Testing second-order perturbation theory for a cosine potential between two walls

(a) A particle on 0 < θ < π, with ψ = 0 at both ends, has H = −d²/dθ² + V with V = cos θ + (1/2) cos 2θ (ħ²/2m = 1). E₀ is its lowest energy. Let C be the energy through second order in P = V. First order is too high and the second-order term is negative, which suggests E₀ ≥ C. Prove or refute this.
(b) As in (a), with V = cos θ + 3 cos 2θ.

Bounds are rounded outwards (lower ones down, upper ones up), energy variances are rounded up, and in the proof C is rounded towards E₀. Gaps and percentages come from the rounded numbers as printed.

(a) Writing ψ = f(θ) sin θ turns H into −∇² + V on f, where ∇²f = f″ + 2f′ cot θ, with weight sin²θ, and V gains the constant 1. With c = cos θ ∈ [−1, 1] and the constant 1 included, V = c² + c + 1/2.

Without P = c² + c − 1/2 the state is φ = 1, at energy 1. Averaging over the normalized measure, ⟨cⁿ⁺²⟩/⟨cⁿ⟩ = (n + 1)/(n + 4) and odd moments vanish, so ⟨c²⟩ = 1/4 and ⟨c⁴⟩ = 1/8. Then the first order is ⟨c² + c − 1/2⟩ = 1/4 − 1/2 = −1/4. The correction gφ solves −∇²g = −c² − c + 1/4, and matching powers gives g = −c²/8 − c/3. The second order is
  ⟨g(P + 1/4)⟩ = ⟨−c⁴/8 − 11c³/24 − 29c²/96 + c/12⟩ = −1/64 − 29/384 = −35/384
so C = 1 − 1/4 − 35/384 = 253/384 < 0.6589.

Let E₁ be the next level. Without V, level n is n(n + 2). Since
  V − 1/4 = c² + c + 1/4 = (c + 1/2)² ≥ 0
min–max gives E₁ ≥ 3 + 1/4. If E₁ ≥ ρ, then (H − E₀)(H − ρ) ≥ 0, so a state of mean energy η < ρ and variance σ² gives Temple's bounds η − σ²/(ρ − η) ≤ E₀ ≤ η.

For f = 1 − c/4, (H − 1)f = −c³/4 + 3c²/4 + 3c/8 − 1/2. Averaging over the normalized measure, ⟨cⁿ⁺²⟩/⟨cⁿ⟩ = (n + 1)/(n + 4) and odd moments vanish, so ⟨c²⟩ = 1/4, ⟨c⁴⟩ = 1/8 and ⟨c⁶⟩ = 5/64. Then
  ‖f‖² = ⟨c²/16 − c/2 + 1⟩ = 1/64 + 1 = 65/64
  (f, (H − 1)f) = ⟨c⁴/16 − 7c³/16 + 21c²/32 + c/2 − 1/2⟩ = 1/128 + 21/128 − 1/2 = −21/64
  ‖(H − 1)f‖² = ⟨c⁶/16 − 3c⁵/8 + 3c⁴/8 + 13c³/16 − 39c²/64 − 3c/8 + 1/4⟩ = 5/1024 + 3/64 − 39/256 + 1/4 = 153/1024
so η = 1 + (−21/64)/(65/64) = 44/65 and σ² = (153/1024)/(65/64) − (21/65)² < 0.0428. Thus E₀ ≥ 44/65 − 0.0428/(13/4 − 44/65) > 0.6602. That exceeds C, so the claim is true here.

So 0.6602 ≤ E₀ ≤ 0.6770, a gap of 1.2% of the zero-point energy (1.42). Numerically (uncertified) E₀ ≈ 0.67105. On the same scale the lower bound misses it by 0.76%, and the upper by 0.42%. C ≈ 0.65885 lies below the numerical E₀ by 0.86% of that scale.

(b) With c = cos θ ∈ [−1, 1] and the constant 1 included, V = 6c² + c − 2.

Without P = 6c² + c − 3 the state is φ = 1, at energy 1. Averaging over the normalized measure, ⟨cⁿ⁺²⟩/⟨cⁿ⟩ = (n + 1)/(n + 4) and odd moments vanish, so ⟨c²⟩ = 1/4 and ⟨c⁴⟩ = 1/8. Then the first order is ⟨6c² + c − 3⟩ = 3/2 − 3 = −3/2. The correction gφ solves −∇²g = −6c² − c + 3/2, and matching powers gives g = −3c²/4 − c/3. The second order is
  ⟨g(P + 3/2)⟩ = ⟨−9c⁴/2 − 11c³/4 + 19c²/24 + c/2⟩ = −9/16 + 19/96 = −35/96
so C = 1 − 3/2 − 35/96 = −83/96 < −0.864.

For real W(θ), integrating ‖f′ + Wf‖² by parts gives H = A†A + U, with A = d/dθ + W and U = V + div W − W², where div W = W′ + 2W cot θ. As A†A ≥ 0, E₀ ≥ inf U, and a number lies under U if the difference can be written with no negative term. With W = (bc + a) sin θ, U = b²c⁴ + 2abc³ + (a² − b² + 4b + 6)c² + (−2ab + 3a + 1)c − a² − b − 2, and inf U is largest near a = −0.197 and b = −1.24. For W = (−37c/30 − 1/5) sin θ,
  div W = −74c²/15 − 3c/5 + 37/30 and W² = −1369c⁴/900 − 37c³/75 + 1333c²/900 + 37c/75 + 1/25
  U = 1369c⁴/900 + 37c³/75 − 373c²/900 − 7c/75 − 121/150
  U + 17/20 = (1369/900)(c² + 6c/37 − 1/6)² + (1/35)(c − 7/36)² + 227c²/9450 ≥ 0
so E₀ ≥ −17/20 = −0.85. That exceeds C, so the claim is true here.

Upper bound. The mean energy of any trial state is at least E₀. Take f = 1 − c/2, so that f′ = (1/2) sin θ. Averaging over the normalized measure, ⟨cⁿ⁺²⟩/⟨cⁿ⟩ = (n + 1)/(n + 4) and odd moments vanish, so ⟨c²⟩ = 1/4 and ⟨c⁴⟩ = 1/8. Then
  norm = ⟨c²/4 − c + 1⟩ = 1/16 + 1 = 17/16
  kinetic = ⟨−c²/4 + 1/4⟩ = −1/16 + 1/4 = 3/16
  potential = ⟨3c⁴/2 − 23c³/4 + 9c²/2 + 3c − 2⟩ = 3/16 + 9/8 − 2 = −11/16
and E₀ ≤ (3/16 − 11/16)/(17/16) = −8/17 < −0.470.

A more flexible state does better. Take f = 1 − c/8 − c²/2, so that f′ = (c + 1/8) sin θ. With ⟨c⁶⟩ = 5/64 as well,
  norm = ⟨c⁴/4 + c³/8 − 63c²/64 − c/4 + 1⟩ = 1/32 − 63/256 + 1 = 201/256
  kinetic = ⟨−c⁴ − c³/4 + 63c²/64 + c/4 + 1/64⟩ = −1/8 + 63/256 + 1/64 = 35/256
  potential = ⟨3c⁶/2 + c⁵ − 201c⁴/32 − 175c³/64 + 247c²/32 + 3c/2 − 2⟩ = 15/128 − 201/256 + 247/128 − 2 = −189/256
and E₀ ≤ (35/256 − 189/256)/(201/256) = −154/201 < −0.766.

So −0.850 ≤ E₀ ≤ −0.766, a gap of 3.7% of the zero-point energy (2.27). Numerically (uncertified) E₀ ≈ −0.7725. On the same scale the lower bound misses it by 3.4%, and the upper bounds −0.470 and −0.766 by 13% and 0.29%. C ≈ −0.8646 lies below the numerical E₀ by 4.1% of that scale.